Energy bounds for the spin-½ Ising–XX chain with random bonds

An infinite chain has spins Sₙ of length ½ (ħ = 1). A bond of type A adds SᶻₙSᶻₙ₊₁ to H, and one of type B adds 0.75 (SˣₙSˣₙ₊₁ + SʸₙSʸₙ₊₁). Each bond is independently A with probability 1/3. Bound the ground-state energy per site, e.

Bounds are rounded outwards (lower ones down, upper ones up). Gaps and percentages come from the printed numbers.

Share each term equally among the windows of three spins that hold it. H is the sum of the windows' operators, so e is at least the mean of their lowest levels.

bonds | frequency | operator | lowest level
AA | 1/9 | 0.5 Sᶻ₁Sᶻ₂ + 0.5 Sᶻ₂Sᶻ₃ | −0.25
AB | 2/9 | 0.5 Sᶻ₁Sᶻ₂ + 0.375 (Sˣ₂Sˣ₃ + Sʸ₂Sʸ₃) | −√13/16 ≈ −0.2253
BA | 2/9 | 0.375 (Sˣ₁Sˣ₂ + Sʸ₁Sʸ₂) + 0.5 Sᶻ₂Sᶻ₃ | −√13/16 ≈ −0.2253
BB | 4/9 | 0.375 (Sˣ₁Sˣ₂ + Sʸ₁Sʸ₂) + 0.375 (Sˣ₂Sˣ₃ + Sʸ₂Sʸ₃) | −3√2/16 ≈ −0.2652

So e ≥ −0.2458.

On four spins equal shares give −0.2509. Shares may depend on the word, if they still add up along the chain. These optimized and rounded ones do better:

bonds | frequency | operator | lowest level
AAA | 1/27 | Sᶻ₂Sᶻ₃ | −0.25
AAB | 2/27 | 0.6 Sᶻ₂Sᶻ₃ + 0.15 (Sˣ₃Sˣ₄ + Sʸ₃Sʸ₄) | −3√5/40 ≈ −0.1677
ABA | 2/27 | 0.4 Sᶻ₁Sᶻ₂ + 0.5 (Sˣ₂Sˣ₃ + Sʸ₂Sʸ₃) + 0.4 Sᶻ₃Sᶻ₄ | −√41/20 ≈ −0.3202
ABB | 4/27 | 0.4 Sᶻ₁Sᶻ₂ + 0.4 (Sˣ₂Sˣ₃ + Sʸ₂Sʸ₃) + 0.15 (Sˣ₃Sˣ₄ + Sʸ₃Sʸ₄) | −0.2511
BAA | 2/27 | 0.1 (Sˣ₁Sˣ₂ + Sʸ₁Sʸ₂) + 0.6 Sᶻ₂Sᶻ₃ | −√10/20 ≈ −0.1581
BAB | 4/27 | 0.1 (Sˣ₁Sˣ₂ + Sʸ₁Sʸ₂) + 0.2 Sᶻ₂Sᶻ₃ + 0.15 (Sˣ₃Sˣ₄ + Sʸ₃Sʸ₄) | −√29/40 ≈ −0.1346
BBA | 4/27 | 0.2 (Sˣ₁Sˣ₂ + Sʸ₁Sʸ₂) + 0.5 (Sˣ₂Sˣ₃ + Sʸ₂Sʸ₃) + 0.4 Sᶻ₃Sᶻ₄ | −0.3038
BBB | 8/27 | 0.2 (Sˣ₁Sˣ₂ + Sʸ₁Sʸ₂) + 0.4 (Sˣ₂Sˣ₃ + Sʸ₂Sʸ₃) + 0.15 (Sˣ₃Sˣ₄ + Sʸ₃Sʸ₄) | −√113/40 ≈ −0.2658

So e ≥ −0.2381.

From above, cut the chain into blocks in symmetrized ground states, so that cut bonds average to zero. For example, open blocks have ground energies −0.250 for A, −0.375 for B, −0.750 for AAA, −0.701 for AAB, −0.625 for ABA, −0.706 for ABB, −0.791 for BAB and −0.839 for BBB. Cuts chosen from left to right, each after seeing the bonds of the longest allowed block and the next bond, give e ≤ −0.166 for blocks of up to 2 spins, −0.190 for 4, −0.200 for 6, −0.205 for 8 and −0.208 for 10.

In the optimized lower bounds below, each window may pass to the next any operator on their common spins, which can beat the shares printed above. A gap is the distance to −0.208, as a fraction of |e| ≈ 0.208.

spins | words | equal shares | gap | optimized | gap | time
3 | 4 | −0.2458 | 18% | −0.2458 | 18% | 0.1 s
4 | 8 | −0.2509 | 21% | −0.236 | 13% | 0.6 s
5 | 16 | −0.237 | 14% | −0.226 | 8.7% | 2 s
6 | 32 | −0.237 | 14% | −0.224 | 7.7% | 14 s

Hence −0.224 ≤ e ≤ −0.208. The lower bound comes from the optimized windows of six spins in this table, by a separate certificate that is not printed. As an uncertified estimate, a matrix-product state on a typical sample of 1500 bonds has −0.218 per site, which suggests that roughly 63% of this gap is the upper bound's.